Density-matrix bounds for formaldonitrone (H₂CNHO) as it twists about C–N, (8e, 7o)

The model geometry is planar Cs, with these bond lengths in Å: C–N 1.30; N–O 1.24; C–H1 1.08; C–H2 1.08; N–H3 1.03. Angles: O–N–C 129°, H1–C–N 118°, H2–C–N 118°, H3–N–C 115°. Dihedral: H1–C–N–O 0°. From there the two halves turn rigidly about C–N, until the dihedral H1–C–N–O is θ = 0°, 20°, 40°, 55°, 70°, 80° and 90°. At each point H is the Coulomb Hamiltonian of 8 electrons in the 7 natural orbitals of a singlet CASSCF/cc-pVDZ solution, with 8 inner orbitals kept full. This finite model is defined by its integrals in double precision, and its lower bounds say nothing about the continuum.

Orbitals at 0° (main atomic weights):
1: π(N–O); O 2p 57%, N 2p 42%
2: σ(C–N, C–H1); C 2s 26%, N 2p 26%, C 2p 21%
3: σ(C–N, C–H1); C 2p 47%, H1 1s 26%
4: mixed π; C 2p 54%, O 2p 25%
5: π*(C–N, N–O); C 2p 45%, N 2p 38%
6: σ*(C–N, C–H1); C 2s 36%, H1 1s 22%, C 2p 15%
7: σ*(C–N, C–H1); C 2p 45%, H1 1s 32%

E(θ) is H's lowest singlet eigenvalue, in millihartree (mEh) from −168.823 hartree. The correlation energy will mean its depth below the restricted Hartree–Fock solution of H that is reached from Φ, the closed-shell determinant of these orbitals with most weight in that state. How do the lower bounds hold up along this path, and do MP2 or coupled cluster fall below them?

Energy bounds are rounded outwards (lower ones down, upper ones up), and MP2, CCSD and CCSD(T) energies towards E. The bounds' gaps, and the percentages that follow, come from the printed numbers.

⟨H⟩ is linear in the one- and two-electron density matrices (the moments), so its minimum under conditions that every state obeys is a lower bound, here certified in interval arithmetic. The minimizing moments are called the optimum. With annihilators a, occupations n = a†a and their total N, ⟨B†B⟩ ≥ 0 for any linear combination B of monomials aa (D), a†a† (Q) or a†a (G). For aaa (T1) or a†aa (T2), the three-electron terms cancel in ⟨B†B + BB†⟩ ≥ 0. The moments are spin-invariant, and obey the sum rules ⟨X(N − 8)⟩ = ⟨XS_z⟩ = 0 for X = 1 or a†a.

Full CI gives the trial state Ψ, which is numerically exact, so the gaps below are the lower bounds' own slack.
θ | natural occupations | weight of Φ | correlation energy | E ≤
0° | 1.99 1.98 1.98 1.91 0.10 0.02 0.02 | 0.93 | 90.5 | −91.365
20° | 1.99 1.98 1.98 1.90 0.11 0.02 0.02 | 0.93 | 91.8 | −84.181
40° | 1.99 1.98 1.98 1.87 0.14 0.02 0.02 | 0.91 | 96.4 | −63.657
55° | 1.99 1.98 1.98 1.82 0.19 0.02 0.02 | 0.89 | 103 | −41.259
70° | 1.99 1.98 1.98 1.70 0.31 0.02 0.02 | 0.83 | 114 | −15.190
80° | 1.99 1.98 1.98 1.50 0.50 0.02 0.01 | 0.73 | 130 | 1.444
90° | 2.00 1.99 1.98 1.03 0.97 0.02 0.01 | 0.50 | 168 | 9.912

Lower bounds, with each gap as a share of the correlation energy:
θ | DQ | DQG | DQG+T1 | DQG+T1+T2
0° | −309 (240%) | −97.67 (7.0%) | −93.121 (1.9%) | −91.551 (0.21%)
20° | −299 (234%) | −90.62 (7.0%) | −85.983 (2.0%) | −84.366 (0.20%)
40° | −273 (217%) | −70.45 (7.0%) | −65.594 (2.0%) | −63.836 (0.19%)
55° | −244 (197%) | −48.45 (7.0%) | −43.36 (2.0%) | −41.435 (0.17%)
70° | −211.3 (172%) | −22.95 (6.8%) | −17.48 (2.0%) | −15.370 (0.16%)
80° | −187.4 (145%) | −6.78 (6.3%) | −0.95 (1.8%) | 1.258 (0.14%)
90° | −177.6 (112%) | 1.16 (5.2%) | 7.47 (1.5%) | 9.784 (0.076%)
mean seconds | 0.1 | 0.2 | 0.5 | 4.5

Next is the DQG optimum, uncertified. An eigenvalue is the least value of a condition's mean square over B with coefficients of norm 1 (– if above −10⁻⁵).
θ | DQG gap | largest difference from Ψ's occupations | T1 eigenvalue | T2 eigenvalue | gap closed by T1
0° | 6.305 | 0.0086 | −0.0046 | −0.0073 | 72%
20° | 6.439 | 0.0090 | −0.0045 | −0.0073 | 72%
40° | 6.793 | 0.0095 | −0.0046 | −0.0074 | 71%
55° | 7.191 | 0.010 | −0.0048 | −0.0074 | 71%
70° | 7.76 | 0.010 | −0.0053 | −0.0074 | 70%
80° | 8.224 | 0.0076 | −0.0055 | −0.0080 | 71%
90° | 8.752 | 0.0042 | −0.0052 | −0.0086 | 72%

At 0°, Ψ has the leading weights |2222000⟩ 0.931, |2220200⟩ 0.039, |2121110⟩ 0.0047 (digits are occupations of that point's natural orbitals, in order). The DQG optimum violates T2, for example on orbitals 2 [σ(C–N, C–H1)], 4 [mixed π], 5 [π*(C–N, N–O)] and 6 [σ*(C–N, C–H1)]. Take B₁ = a†₂↓a₆↑a₄↑ and B₂ = a†₄↓a₅↑a₄↑ (braces are anticommutators).
rounded mean of | Ψ | DQG
{B₁†, B₁} = (1−n₂↓)n₄↑n₆↑ + n₂↓(1−n₄↑)(1−n₆↑) = n₂↓ − n₂↓n₄↑ − n₂↓n₆↑ + n₄↑n₆↑ | 0.0450 | 0.0470
{B₂†, B₂} = n₄↑(1−n₄↓)n₅↑ + (1−n₄↑)n₄↓(1−n₅↑) | 0.0018 | 0.0006
{B₁†, B₂} = −[n₄↑ + (1−n₄↑)]a†₄↓a†₆↑a₅↑a₂↓ = −a†₄↓a†₆↑a₅↑a₂↓ | 0.0064 | 0.0099
In the last column the cross term's size exceeds the Cauchy–Schwarz limit √(0.0470×0.0006) = 0.0053. For B = B₁ − 4B₂, ⟨B†B + BB†⟩ = 0.0470 + 16×0.0006 − 8×0.0099 = −0.0226, against 0.0226 in Ψ. Alone, this 2×2 block gives E ≥ −97.61, closing 1.0% of the gap.

That optimum also violates T1, for example on orbitals 2, 3 [σ(C–N, C–H1)] and 7 [σ*(C–N, C–H1)]. For B = a₇↑a₃↑a₂↑, {B†, B} = n₂↑n₃↑n₇↑ + (1−n₂↑)(1−n₃↑)(1−n₇↑) = 1 − n₂↑ − n₃↑ − n₇↑ + n₂↑n₃↑ + n₂↑n₇↑ + n₃↑n₇↑ has the mean 0.0003 in Ψ, but −0.0007 in that optimum. Alone, this inequality gives E ≥ −97.62, closing 0.8% of the gap.

At 90°, where the DQG gap is largest in mEh, Ψ has the leading weights |2222000⟩ 0.504, |2220200⟩ 0.474, |2211110⟩ 0.0034. The DQG optimum violates T2, for example on orbitals 3 [σ(C–H1)], 4 [mixed], 5 [π*(N–O)] and 6 [σ*(C–H1)]. Take B₁ = a†₅↓a₄↑a₃↑ and B₂ = a†₃↓a₆↑a₃↑.
rounded mean of | Ψ | DQG
{B₁†, B₁} = n₃↑n₄↑(1−n₅↓) + (1−n₃↑)(1−n₄↑)n₅↓ = n₅↓ + n₃↑n₄↑ − n₃↑n₅↓ − n₄↑n₅↓ | 0.5122 | 0.5119
{B₂†, B₂} = n₃↑(1−n₃↓)n₆↑ + (1−n₃↑)n₃↓(1−n₆↑) | 0.0027 | 0.0007
{B₁†, B₂} = −[n₃↑ + (1−n₃↑)]a†₃↓a†₄↑a₆↑a₅↓ = −a†₃↓a†₄↑a₆↑a₅↓ | 0.0260 | 0.0328
In the last column the cross term's size exceeds the Cauchy–Schwarz limit √(0.5119×0.0007) = 0.0189. For B = B₁ − 11B₂, ⟨B†B + BB†⟩ = 0.5119 + 121×0.0007 − 22×0.0328 = −0.1250, against 0.2669 in Ψ. Alone, this 2×2 block gives E ≥ 1.36, closing 2.3% of the gap.

That optimum also violates T1, for example on orbitals 3 [σ(C–H1)], 4 [mixed], 5 [π*(N–O)] and 6 [σ*(C–H1)]. Take B₁ = a₄↑a₃↓a₃↑, B₂ = a₆↓a₆↑a₄↑ and B₃ = a₆↑a₅↓a₃↑.
rounded mean of | Ψ | DQG
{B₁†, B₁} = n₃↑n₃↓n₄↑ + (1−n₃↑)(1−n₃↓)(1−n₄↑) = 1 − n₃↑ − n₃↓ − n₄↑ + n₃↑n₃↓ + n₃↑n₄↑ + n₃↓n₄↑ | 0.5131 | 0.5149
{B₂†, B₂} = n₄↑n₆↑n₆↓ + (1−n₄↑)(1−n₆↑)(1−n₆↓) | 0.4806 | 0.4822
{B₃†, B₃} = n₃↑n₅↓n₆↑ + (1−n₃↑)(1−n₅↓)(1−n₆↑) | 0.0037 | 0.0018
{B₁†, B₂} = [n₄↑ + (1−n₄↑)]a†₃↑a†₃↓a₆↓a₆↑ = a†₃↑a†₃↓a₆↓a₆↑ | −0.0801 | −0.0869
{B₁†, B₃} = [n₃↑ + (1−n₃↑)]a†₃↓a†₄↑a₆↑a₅↓ = a†₃↓a†₄↑a₆↑a₅↓ | −0.0260 | −0.0328
{B₂†, B₃} = −[n₆↑ + (1−n₆↑)]a†₄↑a†₆↓a₅↓a₃↑ = −a†₄↑a†₆↓a₅↓a₃↑ | 0.0253 | 0.0317
For B = B₁ − B₂ + 13B₃, the last column gives ⟨B†B + BB†⟩ = 0.5149 + 0.4822 + 169×0.0018 + 2×0.0869 − 26×0.0328 − 26×0.0317 = −0.2019, against 0.4454 in Ψ. Alone, this 3×3 block gives E ≥ 1.25, closing 1.0% of the gap.

MP2, CCSD (iterated from the CISD amplitudes) and CCSD(T) are floating-point values for the same H, on the restricted Hartree–Fock solution that Φ relaxes to. A value below a lower bound is marked with the first rung that shows it. Unmarked values lie above E.
θ | HOMO–LUMO gap (hartree) | MP2 | CCSD | CCSD(T)
0° | 0.53 | −71.7 | −90.52 | −91.00
20° | 0.52 | −63.6 | −83.28 | −83.81
40° | 0.49 | −39.6 | −62.56 | −63.24
55° | 0.45 | −11.8 | −39.87 | −40.81
70° | 0.39 | 24.0 | −13.38 | −14.86
80° | 0.34 | 54.6 | 3.40 | 0.93 < DQG+T1+T2
90° | 0.28 | 99.9 | 11.20 | 0.7 < DQG
CCSD(T) is below this H's exact energy at 80° and 90°, at 90° by at least 9.784 − 0.7 = 9.084 mEh (5.4% of the correlation energy).

One point's lower bound and another's upper bound enclose E(90°) − E(0°), which the trial energies put at 101.277.
conditions | at least | at most | width over that
DQG | 1.16 − (−91.365) = 92.525 | 9.912 − (−97.67) = 107.582 | 15%
DQG+T1 | 7.47 − (−91.365) = 98.835 | 9.912 − (−93.121) = 103.033 | 4.1%
DQG+T1+T2 | 9.784 − (−91.365) = 101.149 | 9.912 − (−91.551) = 101.463 | 0.31%
DQG proves that 0° is the lowest of these points in this orbital space, whereas DQ cannot rule out 20°, 40°, 55°, 70°, 80° or 90°.